Finite-size gap criteria for a 6-state chain with a matrix-product ground state

On an infinite chain with the states |0⟩, |1⟩, |2⟩, |3⟩, |4⟩, |5⟩, Ω has amplitudes ⋯A(s₁)A(s₂)⋯, where
A(0) = [[0,0,2], [0,0,0], [0,0,0]]
A(1) = [[0,1,0], [0,0,0], [0,0,0]]
A(2) = [[0,0,0], [2,0,0], [0,0,0]]
A(3) = [[0,0,0], [0,0,0], [1,0,0]]
A(4) = [[0,0,0], [0,0,0], [0,1,0]]
A(5) = [[2,0,0], [0,1,0], [0,0,0]]
In H = Σhᵢ, each h projects 2 adjacent sites on the kernel of their density matrix in Ω. Bound the bulk gap Δ.

All bounds are rounded outwards (lower ones down, upper ones up). The percentage width comes from the printed bounds.

The entries of A(s₁)A(s₂) give the 2-site states that occur in Ω:
(1,1): 2|03⟩ + 2|12⟩ + 4|55⟩
(1,2): 2|04⟩ + |15⟩ + 2|51⟩
(1,3): 4|50⟩
(2,1): 4|25⟩ + 2|52⟩
(2,2): 2|21⟩ + |55⟩
(2,3): 4|20⟩
(3,1): 2|35⟩ + 2|42⟩
(3,2): |31⟩ + |45⟩
(3,3): 2|30⟩
They span 9 of 36 dimensions. Products of length 2 span all 3×3 matrices and 3 sites have exactly 9 zero-energy states. So on any longer stretch those differ only by their end indices, and Ω is the infinite chain's only one. The range of h is the orthogonal complement, spanned by these orthogonal vectors (squared norms in brackets):
φ₁ = |00⟩ (1); φ₂ = |01⟩ (1); φ₃ = |02⟩ (1); φ₄ = |05⟩ (1); φ₅ = |10⟩ (1); φ₆ = |11⟩ (1); φ₇ = |13⟩ (1); φ₈ = |14⟩ (1); φ₉ = |22⟩ (1); φ₁₀ = |23⟩ (1); φ₁₁ = |24⟩ (1); φ₁₂ = |32⟩ (1); φ₁₃ = |33⟩ (1); φ₁₄ = |34⟩ (1); φ₁₅ = |40⟩ (1); φ₁₆ = |41⟩ (1); φ₁₇ = |43⟩ (1); φ₁₈ = |44⟩ (1); φ₁₉ = |53⟩ (1); φ₂₀ = |54⟩ (1)
φ₂₁ = |03⟩ − |12⟩ (2); φ₂₂ = 2|03⟩ + 2|12⟩ + |21⟩ − 2|55⟩ (13)
φ₂₃ = |04⟩ − |51⟩ (2); φ₂₄ = |04⟩ − 4|15⟩ + |51⟩ (18)
φ₂₅ = |25⟩ − 2|52⟩ (5)
φ₂₆ = |31⟩ − |45⟩ (2)
φ₂₇ = |35⟩ − |42⟩ (2)

H² is H plus anticommutators, and only those of overlapping terms can be negative. Projectors obey {h₁,h₂} ≥ −c(h₁ + h₂), where c² is the largest eigenvalue x < 1 of h₁h₂. Its distinct blocks with such an x above 0, with the inner products of the unnormalized vectors:
φ₂₁|0⟩, φ₂₂|0⟩ against |2⟩φ₅: [[0], [1]]; 13x − 1 = 0; x = 1/13
φ₅|3⟩, φ₆|2⟩, φ₂₁|1⟩, φ₂₂|1⟩, φ₂₃|5⟩, φ₂₄|5⟩ against |2⟩φ₆, |1⟩φ₂₁, |1⟩φ₂₂, |5⟩φ₂₃, |5⟩φ₂₄, |0⟩φ₂₆: [[0,1,2,0,0,0], [0,−1,2,0,0,0], [0,0,−1,0,0,1], [1,0,2,2,−2,2], [0,0,0,0,4,−1], [0,0,8,0,−4,−1]]; (x − 1)³(54756x² − 20497x + 1560) = 0; x = 0.268
φ₉|1⟩, φ₂₁|2⟩, φ₂₂|2⟩, φ₂₅|5⟩ against |1⟩φ₉, |0⟩φ₁₂, |2⟩φ₂₁, |2⟩φ₂₂, |5⟩φ₂₅: [[0,0,0,1,0], [−1,1,0,0,0], [2,2,−1,2,4], [0,0,0,−2,−2]]; (x − 1)²(8450x² − 1877x + 68) = 0; x = 0.177
φ₂₁|5⟩, φ₂₂|5⟩, φ₂₃|2⟩, φ₂₄|2⟩, φ₂₅|1⟩ against |5⟩φ₂₁, |5⟩φ₂₂, |2⟩φ₂₃, |2⟩φ₂₄, |1⟩φ₂₅, |0⟩φ₂₇: [[0,0,0,0,−1,1], [0,4,0,−4,2,2], [1,−2,0,0,0,−1], [−1,2,0,0,8,−1], [0,−2,−1,1,0,0]]; (x − 1)²(912600x³ − 309090x² + 28903x − 492) = 0; x = 0.177
φ₂₃|0⟩, φ₂₄|0⟩ against |5⟩φ₅, |0⟩φ₁₅: [[−1,1], [1,1]]; (9x − 1)(x − 1) = 0; x = 1/9
φ₅|4⟩, φ₆|5⟩, φ₂₃|1⟩, φ₂₄|1⟩ against |5⟩φ₆, |0⟩φ₁₆, |1⟩φ₂₃, |1⟩φ₂₄: [[0,0,1,1], [0,0,0,−4], [−1,1,0,0], [1,1,4,−4]]; (81x − 4)(x − 1)³ = 0; x = 4/81
φ₉|5⟩, φ₂₅|2⟩ against |5⟩φ₉, |2⟩φ₂₅: [[0,1], [−2,−2]]; (25x − 4)(x − 1) = 0; x = 4/25
φ₁₂|1⟩, φ₂₆|2⟩, φ₂₇|5⟩ against |3⟩φ₂₁, |3⟩φ₂₂, |4⟩φ₂₅: [[0,1,0], [−1,2,2], [0,−2,−1]]; (x − 1)(520x² − 70x + 1) = 0; x = (35 + √705)/520
φ₁₅|3⟩, φ₁₆|2⟩, φ₂₆|5⟩, φ₂₇|1⟩ against |4⟩φ₂₁, |4⟩φ₂₂, |3⟩φ₂₃, |3⟩φ₂₄: [[1,2,0,0], [−1,2,0,0], [0,2,0,−4], [0,−1,−1,1]]; (9x − 2)(13x − 4)(x − 1)² = 0; x = 4/13
φ₂₆|0⟩ against |3⟩φ₅: [[1]]; 2x − 1 = 0; x = 1/2
φ₁₅|4⟩, φ₁₆|5⟩, φ₂₆|1⟩ against |3⟩φ₆, |4⟩φ₂₃, |4⟩φ₂₄: [[0,1,1], [0,0,−4], [1,1,−1]]; (9x − 2)(x − 1)² = 0; x = 2/9
φ₁₂|5⟩, φ₂₇|2⟩ against |4⟩φ₉, |3⟩φ₂₅: [[0,1], [−1,−2]]; (10x − 1)(x − 1) = 0; x = 1/10
So c ≤ 0.708: H² ≥ (1 − 2c)H has coefficient −0.416 and fails.

Finite-size criteria. Let εₘ be the least nonzero level of m consecutive terms. Here ε₃ ≥ 0.3527, so for weights wⱼ the translates of (Σwⱼhⱼ)² sum to at least ε₃(Σwⱼ)²H/3, by Cauchy–Schwarz. That sum counts the products of terms n apart with weight qₙ = Σwⱼwⱼ₊ₙ. Compared with q₁H², it lacks only products of commuting terms, which are ≥ 0, and h² = h bounds its excess.
Knabe's flat weights: w = (1, 1, 1), q = (3, 2, 1), so 2H² + H ≥ (3²/3)·0.3527H, and Δ ≥ 0.0290.
Gosset and Mozgunov's j(m + 1 − j): w = (3, 4, 3), q = (34, 24, 9), so 24H² + 10H ≥ (10²/3)·0.3527H, and Δ ≥ 0.0731.

The transfer map E(X) = ΣA(s)XA(s)ᵀ is [[4,1,4], [4,1,0], [1,1,0]] on X₁₁,X₂₂,X₃₃, 2 on X₁₂ (likewise transposed), 0 on X₁₃ (likewise transposed) and 0 on X₂₃ (likewise transposed). From x⁴(x − 2)²(x − 6)(x² + x + 2) = 0 its top eigenvalue is λ = 6, with left eigenvector L = diag(3, 1, 2) and right R = diag(10, 8, 3). The next in modulus is 2, so the correlation length is 0.910.

Upper bound. Superpose, with phases zˣ = e^(ikx), the states in which site x has B in place of A, where B(0) = 0, B(1) = 0, B(2) = 2e₁₁, B(3) = 0, B(4) = 0, B(5) = e₁₂ in matrix units eᵢⱼ. A term of H feels only the copies with B under it, and each φ with N ≠ 0 contributes:
φ | N = ⟨φ|BA + zAB⟩ | tr(N†LNR)/‖φ‖²
φ₉ | 4ze₂₁ | 160
φ₁₂ | 2ze₃₁ | 80
φ₂₂ | −4ze₁₂ | 384/13
φ₂₅ | −8ze₁₁ + 2ze₂₂ | 1952/5
φ₂₇ | ze₃₂ | 8
The sum 43416/65, over λ²tr(LR) = 1584, is the energy per site: 603/1430 at k = 0. Copies 0,1,2,3 sites apart overlap by 6/11, 2/11, 2/33, 2/99, and the Fourier sum of all overlaps is the squared norm per site, 12/11. So Δ ≤ 201/520. The single mode Σₓe^(ikx)(Oₓ − ⟨O⟩)Ω with O = |5⟩⟨2| and k = 0 gives 0.574. Optimizing B on 1, 2 sites (45, 270 parameters, 0.3 s) gives Δ ≤ 0.364, 0.347 at k = 0.

The lower bounds from each length follow. A semidefinite program also finds a γ for which H² − γH splits into positive m-term pieces and positive distant products, so Δ ≥ γ.
m | largest matrix | εₘ ≥ | Knabe | Gosset–Mozgunov | unknowns in the program | γ | seconds
2 | 11 | 0.2928 | none | none | 29 | 0.153 | 0.3
3 | 35 | 0.3527 | 0.0290 | 0.0731 | 398 | 0.330 | 2

So 0.330 ≤ Δ ≤ 0.347, a width of 4.9% of the upper bound.

Multiplying A(3) by t and rebuilding h gives these brackets, from γ on 3 terms and B on 1 site:
t | correlation length | Δ
1/3 | 0.975 | 0.200 to 0.258
1/2 | 0.963 | 0.234 to 0.285
1 | 0.910 | 0.330 to 0.364
2 | 0.847 | 0.280 to 0.320
3 | 1.41 | 0.0881 to 0.147
So t = 1 has a larger gap than t = 2, despite its longer correlation length.